Weighted clusters for the spin-1/2 Heisenberg model on a bond-depleted checkerboard lattice, J = (1, 1)

Spins 1/2 sit on an infinite checkerboard lattice with 1/3 of its bonds removed. Its 2D cell has four sites (A1 to A4), and A4(−1,0) is A4 shifted by (−1,0) cells. Each cell's eight bonds form two symmetry classes:
class 1, J₁ = 1: A1–A2, A1–A3, A2–A4, A3–A4 (making squares)
class 2, J₂ = 1: A1–A4(−1,0), A1–A4(0,1), A2–A3(−1,0), A2–A3(0,−1) (making chains)
H = Σ J Sᵢ·Sⱼ counts each bond once, with ħ = 1. Bound the ground-state energy per site, e.

Bounds are rounded outwards (lower ones down, upper ones up), and a tiny safety margin can shift even round values. Unless stated otherwise, gaps and percentages come from the printed numbers.

Let c₁, c₂ be the means of ⟨S·S⟩ over each class. Then e = c₁ + c₂. Adding angular momenta shows 2c₁ + 2c₂ ≥ −3/2 on a four-arm star (A1, A2, A3, A4(−1,0), A4(0,1)). Multiplying by 0.5 gives e ≥ −0.7500.

Any state bounds e from above. These repeat a unit along the given cell vectors, perhaps with commuting or disjoint gates on top, so that interval arithmetic can evaluate them on the infinite lattice.
optimized unit | repeated by | e ≤
eight unentangled spins | (1,1) (1,−1) | −0.5 + 10⁻⁶
eight spins with 16 commuting gates exp(−iθSᶻSᶻ), one a bond, in local axes | (1,1) (1,−1) | −0.6394
one 16-site and one 8-site cluster | (2,0) (1,−3) | −0.6167
one 16-site cluster joined by four 4-site gates | (2,−2) (1,1) | −0.6585

For Anderson's cluster bound, spread one cell's total couplings, 4 for c₁ and 4 for c₂, over the matching terms in a cluster, to make an operator W. Averaged over its symmetry copies, ⟨W⟩ = 4e in the ground state, so e ≥ λ/4 for its lowest eigenvalue λ. The weights can be tuned, and other terms added with weights that cancel over equivalent places, since neither changes that average. These are six of 50 clusters tried with tuned weights, each the best trade-off of bound and simplicity in its size range, except V, picked as a weaker contrast:
I, A1 with its four neighbours and one further site: A1, A2, A3, A4, A4(−1,0), A4(0,1)
II, A1 with its four neighbours and three further sites: A1, A2, A3, A4, A4(−1,0), A4(0,1), A2(1,0), A3(0,−1)
III, A1 with its four neighbours and five further sites: A1, A2, A3, A4, A4(−1,0), A4(0,1), A2(0,1), A3(−1,0), A2(1,0), A3(0,−1)
IV, A1 with its four neighbours and seven further sites: A1, A2, A3, A4, A4(−1,0), A4(0,1), A2(0,1), A3(−1,0), A2(1,0), A3(0,−1), A1(1,1), A1(−1,−1)
V, an octagon with four of its ten neighbours: A1, A2, A4, A1(0,−1), A4(−1,−1), A3(−1,−1), A1(−1,−1), A4(−1,0), A2(−1,0), A2(0,−1), A3(−1,0), A3(0,−1)
VI, a square with its eight neighbours and four further sites: A1, A2, A3(−1,0), A4(−1,0), A3, A4, A1(−1,0), A2(−1,0), A3(0,−1), A4(0,1), A1(−1,−1), A2(−1,1), A1(0,−1), A2(0,1), A3(−1,−1), A4(−1,1)

The table has certified lower bounds on e, with the number of free weights in brackets. The gap is from a row's best bound to the best trial state's energy, relative to that energy's magnitude, 0.6585.
cluster | sites | bonds by class | equal weights | tuned weights | added pair terms | added four-site terms | gap | seconds
I | 6 | 4+2 | −0.8227 | −0.7501 (1) | −0.7501 (2) | none free | 14% | <0.1
II | 8 | 4+4 | −0.8158 | −0.7501 (2) | −0.7501 (6) | −0.7501 (24) | 14% | 0.3
III | 10 | 6+6 | −0.7762 | −0.7293 (4) | −0.7237 (14) | −0.7237 (139) | 9.9% | 1
IV | 12 | 6+8 | −0.7552 | −0.7199 (5) | −0.7025 (18) | not run | 6.7% | 1
V | 12 | 8+8 | −0.7281 | none free | −0.7040 (1) | none free | 6.9% | 0.4
VI | 16 | 12+10 | −0.7994 | −0.7140 (5) | −0.7025 (17) | not run | 6.7% | 31
On IV, tuned weights close 37% of the gap from −0.7552 and added pair terms 18%.

Number the sites of IV from 1 to 12. Each row's terms share its weight evenly.
for | terms | equal weight | mean in a ground state of that W | tuned weight
c₁ | 1–2, 1–3 | 4/3 | −0.360 | 2.7
c₁ | 2–4, 3–4 | 4/3 | −0.406 | 1
c₁ | 5–8, 6–7 | 4/3 | −0.496 | 0.3
c₂ | 1–5, 1–6 | 1 | −0.267 | 1.8
c₂ | 2–8, 3–7 | 1 | −0.296 | 0.9
c₂ | 2–10, 3–9 | 1 | −0.359 | 1
c₂ | 5–12, 6–11 | 1 | −0.417 | 0.3
Equal weights let c₂ be −0.417 on 5–12 but −0.267 on the equivalent 1–5. Tuning gives these two terms the weights 0.15 and 0.90, and both means become −0.350 in a mixture of the tuned W's lowest states. For total Sᶻ = 0, 1, 2, 3, 4, W's lowest levels are −2.8803, −2.8803, −2.8803, −2.5573, −2.0350, and no other sector goes below the least of them. With these rounded weights, interval Cholesky factorization proves W ≥ −2.8803, so e ≥ −0.7201. The table's −0.7199 comes from a separate certificate, with the weights tuned to seven decimals.

That optimum still tells apart operators that the lattice makes equivalent. Added terms equalize the sets (a), (b) and (c) in turn, each the best of up to four tried, using seven of the 13 further free weights.
set | added terms | mean just before its turn | weight
(a) | S·S on 1–11, 1–12 | 0.171 | −0.96
(a) | S·S on 5–6 | 0.224 | 0.48
(a) | S·S on 7–9, 8–10 | 0.243 | 0.48
(b) | S·S on 2–7, 3–8 | −0.194 | 0.15
(b) | S·S on 2–9, 3–10 | −0.193 | 0.08
(b) | S·S on 4–5, 4–6 | −0.265 | −0.23
(c) | S·S on 1–9, 1–10 | 0.206 | −0.16
(c) | S·S on 2–6, 3–5 | 0.208 | −0.32
(c) | S·S on 4–7, 4–8 | 0.225 | 0.29
(c) | S·S on 7–11, 8–12 | 0.230 | 0.19
The seven earlier weights are now 2.78, 1.14, 0.08, 1.7, 1.13, 1.08, 0.09. With this rounding, W ≥ −2.8185, so e ≥ −0.7047, a gain of 0.0154. With unrounded weights, the three steps bring 76%, 14% and 10% of the gain. The table's −0.7025 comes from a separate certificate, with all 18 free weights tuned to seven decimals.

The best lower bound is the table's entry for IV with added pair terms, whose certificate isn't printed. So −0.7025 ≤ e ≤ −0.6585, which is 0.1585 to 0.2025 below the unentangled state's −0.5. Quantum Monte Carlo on 1024 sites at temperature 1/40 gives an uncertified −0.6652 ± 0.0001, 85% of the way from the lower bound to the upper.
uncertified mean | optimum of cluster IV | best trial state | difference × coefficient in e
c₁ | −0.3579 | −0.3384 | 0.0195
c₂ | −0.3445 | −0.3201 | 0.0244
The last column adds up to 0.0439, which differs from cluster IV's gap of 0.0440 owing to rounding.

Retuning cluster IV, without added terms, at other values of J₂ gives these bounds, beside its uncertified means:
J₂ | e ≥ | c₁ | c₂
0.25 | −0.5174 | −0.48 | −0.14
0.5 | −0.5668 | −0.44 | −0.25
0.75 | −0.6371 | −0.40 | −0.31
1.25 | −0.8109 | −0.34 | −0.38
1.5 | −0.9079 | −0.31 | −0.40
2 | −1.1137 | −0.27 | −0.42
Used as a trial state at another J₂, the original ground state has energy e + (c₂)(J₂ − 1), which can't be below that row's bound. Since e ≤ −0.6585, J₂ = 2 gives c₂ ≥ (−1.1137 + 0.6585)/1 ≥ −0.456 and J₂ = 0.25 gives c₂ ≤ (−0.5174 + 0.6585)/(−0.75) ≤ −0.188.